One electron on the bare nuclei of C₃H₃NO₄ (SMILES NC(=O)C(=O)C(=O)O)

The 11 nuclei of C₃H₃NO₄ are fixed by this idealized Z-matrix, in bohr and degrees:
N1
C2 N1 2.6
O3 C2 2.3 N1 124
C4 C2 2.85 N1 115 O3 180
O5 C4 2.3 C2 120 N1 0
C6 C4 2.85 C2 120 N1 180
O7 C6 2.3 C4 124 C2 −95
O8 C6 2.55 C4 112 C2 85
H9 N1 1.9 C2 120 O3 0
H10 N1 1.9 C2 120 O3 180
H11 O8 1.85 C6 105 C4 180
One nonrelativistic electron in ℝ³ has H = −½Δ − Σ Zᵢ/rᵢ in atomic units. We enclose the deepest levels of this ion, C₃H₃NO₄⁵⁹⁺.

Bounds are rounded outwards (lower ones down, upper ones up). Percentages come from the printed numbers.

Near a nucleus Z, the other 10 attract by Φ + U₁ + U₂ + …, where the multipole Uₗ has the angular mean square (Mₗrˡ)²/(2l+1), so M₁ is the field. Its 1s level should be near e = −Z²/2 − Φ. Distances are shown rounded, but all sums use them unrounded.
N1: Φ = 6/2.6 + 8/4.33 + 6/4.60 + 8/5.11 + 6/7.22 + 8/8.71 + 8/8.42 + 2×1/1.9 + 1/10.1 ≈ 10.877, so e ≈ −35.377. The fields, 0.89 from C2, 0.43 from O3, 0.31 from O5, 0.28 from C4 and 6 more, combine to M₁ = 1.73; M₂ = 0.508 and M₃ = 0.227.
C2: Φ = 7/2.6 + 8/2.3 + 6/2.85 + 8/4.47 + 6/4.94 + 8/6.44 + 8/6.17 + 2×1/3.91 + 1/7.73 ≈ 14.462, so e ≈ −32.462. The fields, 1.5 from O3, 1.0 from N1, 0.74 from C4, 0.40 from O5 and 6 more, combine to M₁ = 0.561; M₂ = 0.814 and M₃ = 0.427.
O3: Φ = 7/4.33 + 6/2.3 + 6/4.49 + 8/6.53 + 6/5.48 + 8/6.71 + 8/6.38 + 1/4.84 + 1/6.001 + 1/7.64 ≈ 10.833, so e ≈ −42.833. The fields, 1.1 from C2, 0.37 from N1, 0.30 from C4, 0.20 from C6 and 6 more, combine to M₁ = 2.19; M₂ = 0.592 and M₃ = 0.222.
C4: Φ = 7/4.60 + 2×6/2.85 + 8/4.49 + 8/2.3 + 8/4.55 + 8/4.48 + 1/6.36 + 1/4.85 + 1/6.03 ≈ 15.064, so e ≈ −33.064. The fields, 1.5 from O5, 0.74 from C2, 0.74 from C6, 0.40 from O8 and 6 more, combine to M₁ = 0.118; M₂ = 0.746 and M₃ = 0.408.
O5: Φ = 7/5.11 + 2×6/4.47 + 8/6.53 + 6/2.3 + 2×8/5.91 + 1/7.01 + 1/4.45 + 1/7.44 ≈ 11.099, so e ≈ −43.099. The fields, 1.1 from C4, 0.30 from C2, 0.30 from C6, 0.27 from N1 and 6 more, combine to M₁ = 2.29; M₂ = 0.603 and M₃ = 0.218.
C6: Φ = 7/7.22 + 6/4.94 + 8/5.48 + 6/2.85 + 8/4.47 + 8/2.3 + 8/2.55 + 1/8.82 + 1/7.69 + 1/3.52 ≈ 14.683, so e ≈ −32.683. The fields, 1.5 from O7, 1.2 from O8, 0.74 from C4, 0.40 from O5 and 6 more, combine to M₁ = 0.329; M₂ = 0.770 and M₃ = 0.474.
O7: Φ = 7/8.71 + 6/6.44 + 8/6.71 + 6/4.55 + 8/5.91 + 6/2.3 + 8/4.28 + 1/10.2 + 1/9.18 + 1/4.32 ≈ 10.515, so e ≈ −42.515. The fields, 1.1 from C6, 0.44 from O8, 0.29 from C4, 0.23 from O5 and 6 more, combine to M₁ = 2.29; M₂ = 0.627 and M₃ = 0.224.
O8: Φ = 7/8.42 + 6/6.17 + 8/6.38 + 6/4.48 + 8/5.91 + 6/2.55 + 8/4.28 + 1/9.89 + 1/8.94 + 1/1.85 ≈ 10.725, so e ≈ −42.725. The fields, 0.92 from C6, 0.44 from O7, 0.30 from C4, 0.29 from H11 and 6 more, combine to M₁ = 1.93; M₂ = 0.468 and M₃ = 0.193.

Cutting space into disjoint balls and their exterior, with Neumann conditions, lowers every level. For a nucleus alone in a ball of radius d, the slopes of hydrogen's regular s and p solutions at Zd give floors, in units of Z²: O (d = 0.7) has its first two levels above −0.503×64 and −0.181×64; N (d = 0.8) has its first two levels above −0.503×49 and −0.181×49; C (d = 0.8) has its first two levels above −0.509×36 and −0.193×36; H (d = 0.5) has no level under −3.056. In C4's ball the others attract by at most Σ Z/(distance − 0.8) ≈ 7/3.80 + 2×6/2.05 + 8/3.69 + 8/1.5 + 8/3.75 + 8/3.68 + 1/5.56 + 1/4.05 + 1/5.23, which rounds up to 20.2. The exterior's potential is harmonic, so it is lowest on some ball's surface. For each ball, here are that attraction, the floors under its first two levels, and the floor under the potential on its surface.
ball | others | first | second | surface
N1 | 14.0 | −38.7 | −22.9 | −22.8
C2 | 19.5 | −37.9 | −26.5 | −27.0
O3 | 13.3 | −45.5 | −24.9 | −24.8
C4 | 20.2 | −38.6 | −27.2 | −27.7
O5 | 13.6 | −45.8 | −25.2 | −25.1
C6 | 19.9 | −38.3 | −26.9 | −27.4
O7 | 12.9 | −45.1 | −24.5 | −24.4
O8 | 13.2 | −45.4 | −24.8 | −24.7
H11 (the worst H) | 15.2 | −18.3 | – | −17.2
So at most 8 levels lie under ρ = −27.7, set by C4's surface, and the ground energy is at least −45.8, against −1800 for the united atom.

With that count, Temple's lower bound lies about σ²/(−27.7 − e) under the energy of a trial function with variance σ². A plain 1s has σ² ≈ M₁²/Z² + 9M₂²/2Z⁴ + 45M₃²/Z⁶. The factor 1 + Σ Uₗ(1/(lZ²) + r/((l+1)Z)), over l ≤ L, cancels those multipoles and gains about 9M₁²/4Z⁴ + 15M₂²/2Z⁶ + 525M₃²/8Z⁸.
N1: σ² ≈ 1.73²/49 + 0.508²/534 + 0.227²/2614 ≈ 0.062, and with every remainder bounded it is at most 0.062, costing 0.062/7.68 = 0.0081. Polarizing gains 0.0028 + 1.6×10⁻⁵ + 5.9×10⁻⁷, and leaves σ² ≤ 0.00078, 9.7×10⁻⁵, 7.1×10⁻⁵ for L = 1, 2, 3.
C2: σ² ≈ 0.561²/36 + 0.814²/288 + 0.427²/1037 ≈ 0.011, and with every remainder bounded it is at most 0.012, costing 0.012/4.76 = 0.0025. Polarizing gains 0.00055 + 0.00011 + 7.1×10⁻⁶, and leaves σ² ≤ 0.0027, 0.00025, 3.4×10⁻⁵ for L = 1, 2, 3.
O3: σ² ≈ 2.19²/64 + 0.592²/910 + 0.222²/5825 ≈ 0.075, and with every remainder bounded it is at most 0.076, costing 0.076/15.1 = 0.0050. Polarizing gains 0.0026 + 1.0×10⁻⁵ + 1.9×10⁻⁷, and leaves σ² ≤ 0.00063, 6.9×10⁻⁵, 5.6×10⁻⁵ for L = 1, 2, 3.
C4: σ² ≈ 0.118²/36 + 0.746²/288 + 0.408²/1037 ≈ 0.0025, and with every remainder bounded it is at most 0.0026, costing 0.0026/5.36 = 0.00049. Polarizing gains 2.4×10⁻⁵ + 8.9×10⁻⁵ + 6.5×10⁻⁶, and leaves σ² ≤ 0.0023, 0.00022, 2.3×10⁻⁵ for L = 1, 2, 3.
O5: σ² ≈ 2.29²/64 + 0.603²/910 + 0.218²/5825 ≈ 0.082, and with every remainder bounded it is at most 0.083, costing 0.083/15.4 = 0.0054. Polarizing gains 0.0029 + 1.0×10⁻⁵ + 1.9×10⁻⁷, and leaves σ² ≤ 0.00068, 7.9×10⁻⁵, 6.6×10⁻⁵ for L = 1, 2, 3.
C6: σ² ≈ 0.329²/36 + 0.770²/288 + 0.474²/1037 ≈ 0.0053, and with every remainder bounded it is at most 0.0055, costing 0.0055/4.98 = 0.0011. Polarizing gains 0.00019 + 9.5×10⁻⁵ + 8.8×10⁻⁶, and leaves σ² ≤ 0.0024, 0.00028, 2.8×10⁻⁵ for L = 1, 2, 3.
O7: σ² ≈ 2.29²/64 + 0.627²/910 + 0.224²/5825 ≈ 0.082, and with every remainder bounded it is at most 0.083, costing 0.083/14.8 = 0.0056. Polarizing gains 0.0029 + 1.1×10⁻⁵ + 2.0×10⁻⁷, and leaves σ² ≤ 0.00072, 7.9×10⁻⁵, 6.6×10⁻⁵ for L = 1, 2, 3.
O8: σ² ≈ 1.93²/64 + 0.468²/910 + 0.193²/5825 ≈ 0.058, and with every remainder bounded it is at most 0.059, costing 0.059/15.0 = 0.0039. Polarizing gains 0.0020 + 6.3×10⁻⁶ + 1.5×10⁻⁷, and leaves σ² ≤ 0.00039, 4.3×10⁻⁵, 3.4×10⁻⁵ for L = 1, 2, 3.

Lehmann's method treats the 8 functions together: if (H−λ)(H−ρ) is negative on the span of m of them, m levels lie between λ and ρ. Terms between sites are bounded by Cauchy–Schwarz. This and Ritz's upper bounds take 1.2 s of interval arithmetic. The table has each level's enclosure without polarization, its widths before rounding as L grows, and the best enclosure.
level | near | L=0 | widths at L=1, 2, 3 | best | width/Φ
1 | O5 | [−43.1048, −43.0993] | 4×10⁻⁵, 5×10⁻⁶, 4×10⁻⁶ | [−43.102245, −43.102241] | 4×10⁻⁵%
2 | O3 | [−42.8377, −42.8326] | 4×10⁻⁵, 4×10⁻⁶, 3×10⁻⁶ | [−42.835293, −42.835288] | 5×10⁻⁵%
3 | O8 | [−42.7286, −42.7246] | 3×10⁻⁵, 3×10⁻⁶, 2×10⁻⁶ | [−42.726703, −42.726700] | 3×10⁻⁵%
4 | O7 | [−42.5205, −42.5148] | 5×10⁻⁵, 5×10⁻⁶, 4×10⁻⁶ | [−42.517744, −42.517739] | 5×10⁻⁵%
5 | N1 | [−35.3852, −35.3770] | 0.0001, 1×10⁻⁵, 8×10⁻⁶ | [−35.379910, −35.379900] | 9×10⁻⁵%
6 | C4 | [−33.06457, −33.06408] | 0.0004, 4×10⁻⁵, 7×10⁻⁶ | [−33.064210, −33.064202] | 5×10⁻⁵%
7 | C6 | [−32.6842, −32.6830] | 0.0005, 6×10⁻⁵, 8×10⁻⁶ | [−32.683349, −32.683339] | 7×10⁻⁵%
8 | C2 | [−32.4643, −32.4618] | 0.0006, 5×10⁻⁵, 9×10⁻⁶ | [−32.462524, −32.462514] | 7×10⁻⁵%

The O levels spread over at least 0.584, from O5 up to O7. The C levels spread over at least 0.601, from C4 up to C2. To more digits O5's e is in [−43.0993465, −43.0993464], so level 1 lies between 0.00289 and 0.00290 below it. The balls' −45.8 was 6.3% too low.